Weighted clusters for the spin-1/2 ring-exchange model on the rhombus-decorated honeycomb lattice, K = 0.2

Spins 1/2 sit on the infinite honeycomb lattice with every bond replaced by two paths of two bonds. Its 2D cell has eight sites (A1, A2, B1 to B6), and B1(1,0) is B1 shifted by (1,0) cells. Each cell's twelve bonds are equivalent, with J = 1: A1–B1, A1–B2, A1–B3, A1–B4, A1–B5, A1–B6, A2–B1(1,0), A2–B2(1,0), A2–B3, A2–B4(0,1), A2–B5, A2–B6(0,1).
H = Σ J Sᵢ·Sⱼ + K Σ R counts each bond once, with K = 0.2 and ħ = 1. Each cell has a term R on the rings A1–B1–A2(−1,0)–B2, A1–B3–A2–B5 and A1–B4–A2(0,−1)–B6. It is the cyclic permutation of the four spins plus its inverse. Bound the ground-state energy per site, e.

Bounds are rounded outwards (lower ones down, upper ones up). Unless stated otherwise, gaps and percentages come from the printed numbers.

Let c be the mean of ⟨S·S⟩ over the bonds and r that of ⟨R⟩ over the rings. Then e = 1.5 c + 0.075 r. One bond has S·S = −3/4, 1/4 at total spin 0, 1, with levels −0.75, 0.25. R lies between −2 and 2. Term by term, e ≥ −(3/2) × 0.75 − (3/8) × 0.4 = −1.2750.

Any state bounds e from above. These repeat a unit along the given cell vectors, perhaps with commuting or disjoint gates on top, so that interval arithmetic can evaluate them on the infinite lattice.
optimized unit | repeated by | e ≤
eight unentangled spins | (1,0) (0,1) | −0.375 + 10⁻⁶
one 16-site cluster | (1,0) (1,−2) | −0.4563
one 16-site cluster joined by three 4-site gates | (1,0) (1,−2) | −0.4787

For Anderson's cluster bound, spread one cell's total couplings, 12 for c and 0.6 for r, over the matching terms in a cluster, to make an operator W. Averaged over its symmetry copies, ⟨W⟩ = 8e in the ground state, so e ≥ λ/8 for its lowest eigenvalue λ. The weights can be tuned, and other terms added with weights that cancel over equivalent places, since neither changes that average. These are six of 39 clusters tried with tuned weights, each the best trade-off of bound and simplicity in its size range, except V, picked as a weaker contrast:
I, a square with two of its eight neighbours: A1, B3, A2, B5, B4, B6
II, A1 with its six neighbours and one further site: A1, B1, B3, B4, B2, B5, B6, A2(−1,0)
III, A1 with its six neighbours and three further sites: A1, B1, B2, B3, B4, B5, B6, A2, A2(−1,0), A2(0,−1)
IV, A1 with its six neighbours and five further sites: A1, B1, B3, B4, B2, B5, B6, A2(−1,0), A2, A2(0,−1), B1(1,0), B1(1,−1)
V, a square with its eight neighbours: A1, B3, A2, B5, B1, B2, B4, B6, B1(1,0), B2(1,0), B4(0,1), B6(0,1)
VI, a square with its eight neighbours and four further sites: A1, B3, A2, B5, B1, B2, B4, B6, B1(1,0), B2(1,0), B4(0,1), B6(0,1), A1(1,0), A1(0,1), A2(−1,0), A2(0,−1)

The table has certified lower bounds on e, with the number of free weights in brackets. The gap is from a row's best bound to the best trial state's energy, relative to 0.4975, that state's depth below the infinite-temperature energy 0.01875.
cluster | sites | bonds | equal weights | tuned weights | added pair terms | added four-site terms | gap | seconds
I | 6 | 6 | −0.5923 | −0.5581 (2) | −0.5581 (3) | −0.5581 (6) | 16% | 0.1
II | 8 | 8 | −0.5523 | −0.5236 (2) | −0.5168 (5) | −0.5042 (24) | 5.1% | 0.4
III | 10 | 12 | −0.5500 | −0.5001 (1) | none free | none free | 4.3% | 0.2
IV | 12 | 14 | −0.5510 | −0.4989 (9) | −0.4895 (25) | not run | 2.2% | 1
V | 12 | 12 | −0.5177 | −0.5095 (1) | −0.5032 (4) | −0.4930 (23) | 2.9% | 1
VI | 16 | 20 | −0.5367 | −0.4923 (3) | −0.4854 (10) | not run | 1.3% | 13
On VI, tuned weights close 77% of the gap from −0.5367 and added pair terms 12%.

Number the sites of VI from 1 to 16. Each row's terms share its weight evenly.
for | terms | equal weight | mean in a ground state of that W | tuned weight
c | 1–2, 1–4, 2–3, 3–4 | 2.4 | −0.349 | 4.6
c | 1–5, 1–6, 1–7, 1–8, 3–9, 3–10, 3–11, 3–12 | 4.8 | −0.288 | 6.58
c | 5–15, 6–15, 7–16, 8–16, 9–13, 10–13, 11–14, 12–14 | 4.8 | −0.461 | 0.82
r | 1–2–3–4 | 0.12 | 0.134 | 0.25
r | 1–5–15–6, 1–7–16–8, 13–9–3–10, 14–11–3–12 | 0.48 | 0.258 | 0.35
Equal weights let c be −0.461 on 5–15 but −0.288 on the equivalent 1–5. Tuning gives these two terms the weights 0.10 and 0.82, and both means become −0.322 in a mixture of the tuned W's lowest states. For total Sᶻ = 0, 1, 2, 3, 4, W's lowest levels are −3.9380, −3.9380, −3.9380, −3.8981, −3.8341, and no other sector goes below the least of them. With these rounded weights, interval Cholesky factorization proves W ≥ −3.9380, so e ≥ −0.4923.

That optimum still tells apart operators that the lattice makes equivalent. Added terms equalize the sets (a), (b) and (c) in turn, each the best of up to four tried, using four of the seven further free weights.
set | added terms | mean just before its turn | weight
(a) | S·S on 1–9, 1–10, 1–11, 1–12, 3–5, 3–6, 3–7, 3–8 | −0.197 | 1.24
(a) | S·S on 2–13, 2–14, 2–15, 2–16, 4–13, 4–14, 4–15, 4–16 | −0.281 | −0.7
(a) | S·S on 5–16, 6–16, 7–15, 8–15, 9–14, 10–14, 11–13, 12–13 | −0.305 | −0.54
(b) | S·S on 1–13, 1–14, 3–15, 3–16 | 0.188 | −0.07
(b) | S·S on 13–14, 15–16 | 0.226 | 0.07
(c) | S·S on 1–3 | 0.206 | 0.78
(c) | S·S on 1–15, 1–16, 3–13, 3–14 | 0.200 | −0.78
The five earlier weights are now 4.27, 6.69, 1.04, 0.21, 0.39. With this rounding, W ≥ −3.8847, so e ≥ −0.4856, a gain of 0.0067. With unrounded weights, the three steps bring 93.7%, 2.7% and 3.6% of the gain. The table's −0.4854 comes from a separate certificate, with all ten free weights tuned to seven decimals.

The best lower bound is the table's entry for VI with added pair terms, whose certificate isn't printed. So −0.4854 ≤ e ≤ −0.4787, which is 0.1037 to 0.1104 below the unentangled state's −0.375. Diagonalizing 16 sites with periods (1,0) (1,−2) gives an uncertified −0.4905, which the lower bound rules out for the infinite lattice.
uncertified mean | optimum of cluster VI | best trial state | difference × coefficient in e
c | −0.3170 | −0.3184 | −0.0021
r | −0.1322 | −0.0156 | 0.0087
The last column adds up to 0.0066, which differs from cluster VI's gap of 0.0067 owing to rounding.

Retuning cluster IV, without added terms, at other values of K gives these bounds, beside its uncertified means:
K | e ≥ | c | r
−0.4 | −0.5603 | −0.31 | 0.63
−0.2 | −0.5208 | −0.33 | 0.41
0 | −0.4998 | −0.33 | 0.15
0.4 | −0.5315 | −0.28 | −0.76
0.6 | −0.5948 | −0.26 | −0.91
1 | −0.7420 | −0.23 | −1.05
Used as a trial state at another K, the original ground state has energy e + (0.375 r)(K − 0.2), which can't be below that row's bound. Since e ≤ −0.4787, K = 0.4 gives r ≥ (−0.5315 + 0.4787)/0.075 ≥ −0.704 and K = −0.2 gives r ≤ (−0.5208 + 0.4787)/(−0.15) ≤ 0.281.